A two-dimensional donor with Rashba coupling, in an in-plane Zeeman field

In effective atomic units, H = ½p² + (σ_xp_y − σ_yp_x) − 2σ_x − 1/r, with Pauli matrices σ. Enclose E, the second level with even parity under x → −x combined with σ_x, in the 2D continuum.

Bounds are rounded outwards (lower ones down, upper ones up). Gaps and percentages come from the printed numbers.

Without the attraction, H₀ has the lowest band ½p² − √((p_y − 2)² + p_x²). At its minimum the spin lies along the field, and the energy is E₀ = −1²/2 − 2 = −2.5. Below, a label (m, spin) stands for its normalized projection on the mirror sector, so that m = 0 with ↑ has the spinor (|↑⟩ + |↓⟩)/√2.

Giving 0.195p² to the attraction puts its second level in this sector, n = 3/2, at −(2/9)/0.39. Then the band of H₀ − 0.195p² starts at −1²/1.22 − 2 = −172/61. Together, E ≥ −3.3895.

To prove E ≥ ε, show that H − ε has at most one negative eigenvalue. For a share t of the kinetic energy, write H − ε = [t(p² + λ²)/2 − 1/r] + W. The bracket is diagonal in the Sturmians, which are Coulomb functions with the common exponent λ and ⟨1/r⟩ = 1. Its entries are tλn − 1, with n = radial nodes + |m| + ½, so only the first few are negative. If W ≥ 0, then W ≥ WP(PWP)⁻¹PW for any projector P (Aronszajn), and with P on a few Sturmians that leaves a finite matrix.

Now P takes all Sturmians with n ≤ N. The upper bound is Rayleigh–Ritz's in the same shells, with its own λ, and both are checked in interval arithmetic.
N | functions | λ | t | lower | upper | gap/binding | seconds, given λ
3/2 | 4 | 1.5 | 0.33 | −3.16 | −2.22 | 3.6 | 0.01
5/2 | 9 | 1.5 | 0.25 | −2.95 | −2.53 | 1.6 | 0.009
9/2 | 25 | 1.2 | 0.22 | −2.800 | −2.726 | 0.28 | 0.01
13/2 | 49 | 1.2 | 0.199 | −2.7681 | −2.7572 | 0.042 | 0.02
19/2 | 100 | 1.2 | 0.195 | −2.76278 | −2.76235 | 0.0016 | 0.03
27/2 | 196 | 1.2 | 0.195 | −2.7625795 | −2.7625753 | 1.6e-5 | 0.09
39/2 | 400 | 1.2 | 0.19 | −2.7625776478 | −2.7625776446 | 1.2e-8 | 0.2
The binding energy obeys 0.2625776446 ≤ E₀ − E ≤ 0.2625776478, and relative gaps use its lower end. The earlier lower bound falls short of the best upper one by 239% (shared kinetic energy).

Keeping only the lowest angular momenta, at N = 27/2 and the same λ, with t searched afresh:
max abs(m) | its weight in ψ at N = 39/2 (uncertified) | lower | upper
0 | 0.0867 | −3.54 | −2.22
1 | 0.2752 | −3.01 | −2.62
2 | 0.3220 | −2.88 | −2.716
3 | 0.1927 | −2.820 | −2.739
4 | 0.0821 | −2.789 | −2.750

The best Ritz function's moments (uncertified) are ⟨1/r⟩ ≈ 0.514, ⟨r⟩ ≈ 2.94, ⟨σ_xp_y − σ_yp_x⟩ ≈ −1.08 and ⟨σ_x⟩ ≈ 0.983.

Other levels, bounded the same way:
sector | level | lower | upper | level − E ≥ | ≤
odd mirror parity | 1 | −2.84212 | −2.84208 | −0.07955 | −0.07950
even mirror parity | 1 | −4.69605 | −4.69603 | −1.93348 | −1.93345

Varying a factor on the coupling:
factor | E₀ | binding at least | at most
0.3 | −2.045 | 0.22592 | 0.22593
0.7 | −2.245 | 0.24223 | 0.24226
1 | −2.5 | 0.26257 | 0.26258
1.4 | −2.98 | 0.29923 | 0.29924